Three strictly correlated electrons in a row of three model atoms

On a continuous line, the density ρ is a sum of normalized peaks, with weights 1 for exp(−2|x|), 1.5 for exp(−2|x − 3|) and 0.5 for exp(−1.5|x − 8|). Pairs at distance d repel with w = exp(−d/4). V is the least mean repulsion of any plan, a joint distribution of the three positions with density ρ.

Bounds on the repulsion are rounded outwards (lower ones down, upper ones up), but the terms of a sum to the nearest. Gaps come from the printed numbers.

Let N(x) be the mean number to the left of x. For falling, convex w, Seidl's plan is optimal (Colombo, De Pascale and Di Marino): draw t uniformly from (0, 1), and put the electrons where N(x) = t, t + 1 and t + 2. It keeps the count in every interval as steady as whole numbers allow. Here the electrons' territories meet at x = 1.40 and 3.20.

To bound its energy, cut t into K equal slices. Since w is convex, a pair's mean repulsion in a slice is at least w at its mean distance (Jensen), and at most the chord of w there, drawn across all distances that the positions' ranges allow (w at the least, if they are unbounded). For K = 5, with the chords from unrounded positions:
t | ranges of the positions | mean positions | repulsion ≥ | ≤
0 to 0.2 | −∞ to −0.46, 1.40 to 2.35, 3.20 to 3.46 | −0.96, 1.98, 3.32 | 0.4795 + 0.3430 + 0.7153 ≥ 1.537 | 1.752
0.2 to 0.4 | −0.46 to −0.11, 2.35 to 2.69, 3.46 to 4.01 | −0.27, 2.54, 3.68 | 0.4953 + 0.3725 + 0.7520 ≥ 1.619 | 1.629
0.4 to 0.6 | −0.11 to 0.11, 2.69 to 2.89, 4.01 to 7.39 | 0.00, 2.80, 5.62 | 0.4966 + 0.2454 + 0.4941 ≥ 1.236 | 1.312
0.6 to 0.8 | 0.11 to 0.45, 2.89 to 3.04, 7.39 to 8.15 | 0.26, 2.96, 7.82 | 0.50916 + 0.15107 + 0.29671 ≥ 0.956 | 0.961
0.8 to 1 | 0.45 to 1.40, 3.04 to 3.20, 8.15 to ∞ | 0.817, 3.115, 8.815 | 0.5630 + 0.1354 + 0.2405 ≥ 0.938 | 1.044

Averaging over the slices, with the last upper bound standing for V in gap/V:
K | V ≥ | V ≤ | gap/V | time
1 | 1.19 | 2.64 | 115% | 0.01 s
2 | 1.25 | 1.70 | 36% | 0.01 s
5 | 1.2572 | 1.3396 | 6.5% | 0.02 s
20 | 1.2652 | 1.2765 | 0.89% | 0.09 s
100 | 1.26590 | 1.26734 | 0.11% | 0.4 s
500 | 1.265983 | 1.266197 | 0.017% | 2 s

The dual certificate is the Kantorovich potential u, whose slope at x is the leftward force from the other electrons when one is at x. With u(−∞) = 0, uncertified and from unrounded positions:
x | ρ | N(x) | the others | u′ | u
−1 | 0.14 | 0.068 | 1.9, 3.3 | 0.21 | 0.89
0 | 1.0 | 0.502 | 2.8, 5.6 | 0.19 | 1.10
1 | 0.16 | 0.946 | 3.2, 9.0 | 0.18 | 1.27
2 | 0.22 | 1.092 | −0.8, 3.3 | 0.06 | 1.38
3 | 1.5 | 1.749 | 0.3, 8.0 | −0.06 | 1.42
4 | 0.20 | 2.399 | −0.1, 2.7 | −0.27 | 1.18
5 | 0.032 | 2.489 | 0.0, 2.8 | −0.22 | 0.94
6 | 0.022 | 2.511 | 0.0, 2.8 | −0.17 | 0.75
7 | 0.084 | 2.556 | 0.1, 2.9 | −0.13 | 0.60
8 | 0.38 | 2.750 | 0.3, 3.0 | −0.11 | 0.48
9 | 0.084 | 2.944 | 1.0, 3.2 | −0.09 | 0.38
10 | 0.019 | 2.988 | 1.3, 3.2 | −0.07 | 0.30

Moving the peaks, with their shapes fixed (K = 200):
centres | V ≥ | V ≤
0, 1.5, 4 | 1.80148 | 1.80241
0, 2.25, 6 | 1.50324 | 1.50400
0, 4.5, 12 | 0.93642 | 0.93695
0, 6, 16 | 0.73349 | 0.73405